Two electrons in a lattice of five wells, in one dimension

Two electrons (ħ = m = 1) move in the continuum between hard walls at x = ±5, in the potential v(x) = −cos(πx). They have the softened Coulomb repulsion w(r) = 0.5/√(r² + 0.25). E is the lowest singlet, and E′ the lowest triplet.

Bounds, including those on w, one-electron levels and Onsager's cost, are rounded outwards (lower ones down, upper ones up). Gaps come from the printed numbers.

The lowest one-electron levels are:
orbital | free wavenumber | energy to first order in v | certified at least
1 | (1/10)π | 0.049 + 0 | −0.055
2 | (1/5)π | 0.197 + 0 | 0.080
3 | (3/10)π | 0.444 + 0 | 0.294
4 | (2/5)π | 0.790 + 0 | 0.554
5 | (1/2)π | 1.234 − 0.500 | 0.709
Dropping w gives E ≥ −2 × 0.055 = −0.110, and w ≥ w(10) ≥ 0.049 raises that to −0.061.

Onsager: w is positive definite, so the two electrons with countercharges 0.6 and 0.6 at −2 and 2 have energy ≥ 0, self-terms included. In place of their repulsion, v gains 0.6w(|x + 2|) + 0.6w(|x − 2|), at a cost of ½(2 + 0.6² + 0.6²)w(0) + 0.36w(4) ≤ 1.405. The new levels give E ≥ 2 × 0.344 − 1.405 = −0.717, worse than dropping w.

A preliminary trial state gives E ≤ 0.15. Bazley's inequality w ≥ P[P(w + c)⁻¹P]⁻¹P − c holds for any projection P and shift c > 0. If P keeps the orbital products with energy under the cutoff 0.15 + c, all others stay at or above 0.15, and a finite matrix gives the bound. For the orbitals (1,1) alone, ⟨w⟩ ≈ 0.371 would become 1/3.370 − 0.05 ≈ 0.247 at c = 0.05. The cutoff 0.2 keeps (1,1), (1,2) and (2,2), where 1/(w + 0.05) ≈ [[3.370, 0, −1.315], [0, 2.794, 0], [−1.315, 0, 4.359]]. From unrounded entries and orbital energies, H becomes [[0.178, 0, 0.101], [0, 0.334, 0], [0.101, 0, 0.370]], which gives 0.134. The final trial state's main configurations in the first eight orbitals have these uncertified weights.
orbitals | energy | in that matrix's lowest state | in the final trial state
(1,1) | −2 × 0.055 = −0.110 | 0.8438 | 0.7333
(2,2) | 2 × 0.080 = 0.160 | 0.1562 | 0.1847
(1,3) | −0.055 + 0.294 = 0.239 | left out | 0.0783
(3,3) | 2 × 0.294 = 0.588 | left out | 0.0022
(2,4) | 0.080 + 0.554 = 0.634 | left out | 0.0008
(3,5) | 0.294 + 0.709 = 1.003 | left out | 0.0003
all others | – | under 0.0005 | 0.0004

Rayleigh–Ritz gives upper bounds, and gaps are relative to w's effect, 0.255.
c | cutoff | states | lower | upper | gap | time
0.05 | 0.2 | 3 | 0.134 | 0.195 | 24% | 20 ms
0.5 | 0.65 | 8 | 0.1437 | 0.1463 | 1.0% | 20 ms
3 | 3.15 | 24 | 0.14515 | 0.14547 | 0.13% | 30 ms
10 | 10.15 | 79 | 0.145260 | 0.145274 | 0.0055% | 30 ms
So 0.145260 ≤ E ≤ 0.145274. The trial state has ⟨w⟩ ≈ 0.174 and largest natural occupations 1.612, 0.371, 0.016, under 0.001.

The same method encloses the other state.
state | bound without w | main orbitals and weight | lower | upper | minus E
lowest triplet | 0.025 | (1,2), 97% | 0.1700997 | 0.1701027 | [0.0248257, 0.0248427]

Other repulsions give:
w | E | E′ − E
0.05/√(r² + 0.25) | [−0.07264, −0.07263] | [0.11405, 0.11407]
0.125/√(r² + 0.25) | [−0.02436, −0.02435] | [0.08847, 0.08849]
0.25/√(r² + 0.25) | [0.04342, 0.04343] | [0.05732, 0.05734]
0.75/√(r² + 0.25) | [0.22338, 0.22339] | [0.01170, 0.01172]